Casimir inequalities for the spin-1 Heisenberg chain of linked pentagons

Each cell n ∈ ℤ has spins aₙ, bₙ, cₙ, dₙ and fₙ of length 1 (ħ = 1), and

H = Σₙ [aₙ·bₙ + bₙ·dₙ + dₙ·fₙ + aₙ·cₙ + cₙ·fₙ + 2 fₙ·aₙ₊₁].

Bound the ground-state energy per cell, e, in exact rationals by adding angular momenta.

Bounds and percentage ranges are rounded outwards (lower ends down, upper ends up). The gap and percentages come from the printed bounds.

Averaged over n, let x = ⟨aₙ·bₙ + dₙ·fₙ⟩/2, y = ⟨bₙ·dₙ⟩, z = ⟨aₙ·cₙ + cₙ·fₙ⟩/2 and u = ⟨fₙ·aₙ₊₁⟩, so that e = 2x + y + 2z + 2u. A block here is two groups of spins, with one coupling inside each and one between them. The pairs in a group of total length A add up to [A(A + 1) − Σs(s + 1)]/2, and groups of lengths A ≥ B have a scalar product in [−B(A + 1), AB]. A block's lowest level, averaged over its images under the lattice's symmetries, is a linear inequality on the means, and a linear program combines these.

Single bonds give x ≥ −2, y ≥ −2, z ≥ −2 and u ≥ −2, so e ≥ −4 − 2 − 4 − 4 = −14.

Blocks of three spins:
- b₁·(a₁ + d₁) ≥ −1×(2 + 1), so x + y ≥ −3 (the last optimum had −4).
- a₁·(b₁ + c₁) ≥ −1×(2 + 1), so x + z ≥ −3 (was −4).
- f₁·(d₁ + a₂) ≥ −1×(2 + 1), so x + u ≥ −3 (was −4).
- f₁·(c₁ + a₂) ≥ −1×(2 + 1), so z + u ≥ −3 (was −4).
Then e = (x + y) + (1/2)(x + z) + (1/2)(x + u) + (3/2)(z + u) ≥ −3 − 3/2 − 3/2 − 9/2 = −21/2 = −10.5. An optimal point is x = −3/2, y = −3/2, z = −3/2, u = −3/2.

Blocks of four spins:
- f₁·(c₁ + d₁ + a₂) ≥ −1×(3 + 1), so x + z + u ≥ −4 (was −9/2).
Then e = (x + y) + (x + z + u) + (z + u) ≥ −3 − 4 − 3 = −10. An optimal point is x = −1, y = −2, z = −1, u = −2. Such blocks of five or six gain nothing in x, y, z and u alone.

Bring in the uncoupled p = ⟨bₙ·cₙ + cₙ·dₙ⟩/2, q = ⟨dₙ·aₙ₊₁ + fₙ·bₙ₊₁⟩/2 and r = ⟨cₙ·aₙ₊₁ + fₙ·cₙ₊₁⟩/2, which must cancel in the end:
- With c₁ + d₁ + a₂ of length 0, 1, 2 or 3, 3 f₁·(c₁ + d₁ + a₂) + c₁·d₁ + c₁·a₂ + d₁·a₂ is at least 0 − 3 = −3, −6 − 2 = −8, −9 + 0 = −9 or −12 + 3 = −9, so 3x + 3z + 3u + p + q + r ≥ −9.
- With b₁ + d₁ of length 0, 1 or 2, −c₁·(b₁ + d₁) + b₁·d₁ is at least 0 − 2 = −2, −1 − 1 = −2 or −2 + 1 = −1, so y − 2p ≥ −2.
- With c₁ + d₁ of length 0, 1 or 2, −2 a₂·(c₁ + d₁) + c₁·d₁ is at least 0 − 2 = −2, −2 − 1 = −3 or −4 + 1 = −3, so p − 2q − 2r ≥ −3.
Then e = (2/3)(3x + 3z + 3u + p + q + r) + (1/2)y + (1/2)(y − 2p) + (1/3)(p − 2q − 2r) ≥ −6 − 1 − 1 − 1 = −9. An optimal point is x = −3/4, y = −2, z = −3/2, u = −5/4, p = 0, q = 1, r = 1/2.

All two-group blocks of up to six among seven consecutive spins (ordered a₁, b₁, c₁, d₁, f₁, a₂, …), with 18 unknowns, stay at −9. The uncoupled p, q and r were picked with hindsight, by trying subsets of the means in this program's certificate.

From above, take products of blocks in which two groups at full length are coupled to their least total spin. The projection theorem gives the moments, and a bond between blocks has their product. Periods of 1 and 2 cells were searched.
- Single spins, repeated every cell: point a₁, c₁, d₁ up and b₁, f₁ down. Then x = −1, y = −1, z = (1 − 1)/2 = 0 and u = −1, so e ≤ −5.
- Pairs, repeated every cell: couple b₁ with d₁ to a singlet, so that ⟨b₁·d₁⟩ = −2; likewise f₁ with a₂; point c₁ up. Then x = 0, y = −2, z = 0 and u = −2, so e ≤ −6.
- Up to five spins, repeated every two cells: couple b₁ with d₁ to a singlet, so that ⟨b₁·d₁⟩ = −2; likewise b₂ with d₂; couple f₁ + c₂ (spin 2) with a₂ to total spin 1, pointing down, so that, for example, ⟨f₁·a₂⟩ = −3/2, ⟨fᶻ₁⟩ = −3/4 and ⟨aᶻ₂⟩ = 1/2; likewise f₂ + c₃ with a₃, pointing up. Then x = 0, y = −2, z = (−2×3/2 − 2×9/16)/4 = −33/32 and u = −3/2, so e ≤ −113/16 = −7.0625.

Numerically, locally translation-invariant density matrices on 7 spins certify e ≥ −8.511 (0.2 s for the best cluster tried), and a matrix-product state of bond dimension 32 certifies e ≤ −8.352 (0.7 s). The gap between the rational bounds −9 and −113/16 is 1.94, about 23% of |e| ≈ 8.352. By the numerical bounds, the rational lower bound's own error is 25 to 34% of that gap.

The matrix-product state has x = −1.0386, y = −1.3543, z = −1.0490, u = −1.4115, p = 0.2766, q = 0.7051 and r = 0.7110 (uncertified). Its excess over −9 is the sum of each inequality's slack times its multiplier:

inequality | slack | multiplier | product
3x + 3z + 3u + p + q + r ≥ −9 | 0.1954 | 2/3 | 0.1303
y ≥ −2 | 0.6457 | 1/2 | 0.3229
y − 2p ≥ −2 | 0.0925 | 1/2 | 0.0463
p − 2q − 2r ≥ −3 | 0.4444 | 1/3 | 0.1481

These products, from the rounded means, add up to 0.6476.

With coupling J on the u bonds, e = 2x + y + 2z + Ju. Keep to coupled pairs. Other blocks then matter too:
- c₁·(a₁ + f₁) ≥ −1×(2 + 1), so z ≥ −3/2.

J | optimal x, y, z, u | e ≥
0 to 1 | −3/2, −3/2, −3/2, −1 | −15/2 − J
1 to 2 | −1, −2, −3/2, −3/2 | −7 − (3/2)J
2 to 4 | −1, −2, −1, −2 | −6 − 2J